Blume–Emery–Griffiths model on the simple cubic lattice, with J₁, K₁, h and D

The infinite simple cubic lattice consists of the integer points (x, y, z), with metric R² = x² + y² + z². Each site has a spin S = 0 or ±1, and H = Σ J SᵢSⱼ + Σ K Sᵢ²Sⱼ² + Σ D Sᵢ² − Σ h Sᵢ, counting each pair once, with couplings labelled by symmetry class.

class | R² | example | pairs per site
1 | 1 | (0,0,0) to (1,0,0) | 3

Bound the ground-state energy per site, E₀, for (J₁, K₁, h, D) = (3, 2, 6, 1), (2, 1, 2, 4), (3, −2, 1, 3) and (−3, 1, 2, 1).

With spatial averages M = ⟨S⟩, Q = ⟨S²⟩, C = ⟨SᵢSⱼ⟩ and X = ⟨Sᵢ²Sⱼ²⟩, the energy per site is E = 3J₁C₁ + 3K₁X₁ − hM + DQ. An inequality that holds in every state of a small cluster can be averaged over all the cluster's symmetry images. That makes it a linear constraint on these moments in any configuration, periodic or not. Below, a, b, c, … are the values on a cluster's sites, in order, and brackets give the classes of their pairs. Each step adds a constraint that the last optimum violates, and minimizes E again. The steps were picked from a wider search, with the final certificate known.

For (3, 2, 6, 1), E = −6M + Q + 9C₁ + 6X₁. Term by term, E ≥ −15 at the moments (M, Q, C₁, X₁) = (1, 0, −1, 0).
On the site a (0,0,0), the integer N = a has ⟨N⟩ = M and ⟨N²⟩ = Q, so N(N−1) ≥ 0 gives L₁ = −M + Q ≥ 0. It was −1 at the last optimum; now linear programming gives E ≥ −14 at (1, 1, −1, 0).
On (0,0,0), (1,0,0) [in class 1], (a+b)(a+b−1) ≥ 0 gives L₂ = −M + Q + C₁ ≥ 0. It was −1; now E ≥ −8 at (0, 1, −1, 0).
On the sites of L₂, ab + a²b² ≥ 0 in all 3² states, so L₃ = C₁ + X₁ ≥ 0. It was −1; now E ≥ −5 at (1, 1, 0, 0).
On the sites of L₂, −a² − b² + a²b² ≥ −1 in all 3² states, so L₄ = 1 − 2Q + X₁ ≥ 0. It was −1; now E ≥ −5/2 at (1/2, 1/2, 0, 0).
The certificate is E + 5/2 = 6L₂ + 3L₃ + (5/2)L₄ + (1/2)X₁, in which no term is negative. From above, a search of periodic cells suggests S = +1 where x + y + z ≡ 0 mod 2; otherwise S = 0 (2-site cell). Per cell SᵢSⱼ sums to 0 over 6 pairs, which matches the optimum, so E₀ = −5/2.
Relative to the ordering energy (a uniformly random configuration’s energy minus this one’s), 10/3 + 5/2 = 35/6, the gap went 214%, 197%, 94%, 43%, 0, and dropping one constraint reopens it to 94% (L₂), 51% (L₃) or 43% (L₄). For general couplings the multipliers are h on L₂, 3J₁ − h on L₃, (h − D)/2 on L₄ and (6K₁ + h + D − 6J₁)/2 on X₁. Varying h alone, the proof holds for 5 ≤ h ≤ 9. Below 5 the structure is beaten by S = −1 where x + y + z ≡ 0 mod 2; otherwise S = +1 (2-site cell), with moments (0, 1, −1, 1).

For (2, 1, 2, 4), E = −2M + 4Q + 6C₁ + 3X₁. With L₁ to L₄, E ≥ −1 at (−1, 0, −1, 1).
On the sites of L₁, (a)(a+1) ≥ 0 gives L₅ = M + Q ≥ 0. It was −1; now E ≥ 0 at (0, 0, 0, 0).
The certificate is E = 3L₂ + 3L₃ + L₅. Take S = 0 everywhere. Per cell SᵢSⱼ sums to 0 over 3 pairs, which matches the optimum, so E₀ = 0.
Relative to the ordering energy, 4, the gap went 25%, 0, and dropping one constraint reopens it to 75% (L₂), 75% (L₃) or 25% (L₅). For general couplings the multipliers are 3J₁ − 3K₁ on L₂, 3K₁ on L₃, 3J₁ − 3K₁ − h on L₅ and 6K₁ + h + D − 6J₁ on Q. Varying h alone, the proof holds for 2 ≤ h ≤ 3.

For (3, −2, 1, 3), E = −M + 3Q + 9C₁ − 6X₁. With L₁ to L₅, E ≥ −13 at (−1/2, 1/2, −1, 1).
On the sites of L₂, (a+b)(a+b+1) ≥ 0 gives L₆ = M + Q + C₁ ≥ 0. It was −1; now E ≥ −12 at (0, 1, −1, 1).
The certificate is E + 12 = 2L₂ + L₆ + 6(1 + C₁) + 6(1 − X₁). Take S = −1 where x + y + z ≡ 0 mod 2; otherwise S = +1 (2-site cell). Per cell SᵢSⱼ sums to −6 over 6 pairs, which matches the optimum, so E₀ = −12.
Relative to the ordering energy, −2/3 + 12 = 34/3, the gap went 8.8%, 0, and dropping one constraint reopens it to 18% (L₂) or 8.8% (L₆). The simpler choice of S = 0 everywhere has moments (0, 0, 0, 0), so the certificate's nonzero terms are 1 + C₁ = 1 and 1 − X₁ = 1, and it lies 6·1 + 6·1 = 12 above the lower bound.

For (−3, 1, 2, 1), E = −2M + Q − 9C₁ + 3X₁. With L₁ to L₆, E ≥ −19/2 at (1/2, 1/2, 1, 0).
On the sites of L₂, −ab + a²b² ≥ 0 in all 3² states, so L₇ = −C₁ + X₁ ≥ 0. It was −1; now E ≥ −7 at (1, 1, 1, 1).
The certificate is E + 7 = L₁ + 3L₇ + (1 − M) + 6(1 − C₁). Take S = +1 everywhere. Per cell SᵢSⱼ sums to 3 over 3 pairs, which matches the optimum, so E₀ = −7.
Relative to the ordering energy, 2 + 7 = 9, the gap went 28%, 0, and dropping one constraint reopens it to 11% (L₁) or 28% (L₇). As X₁ = 1 + L₇ − (1 − C₁), and X₁ ≤ 1 always, any configuration within ε of E₀ has 1 − (1/6)ε ≤ X₁ ≤ 1.

The searches whose results were kept took 0.3 s.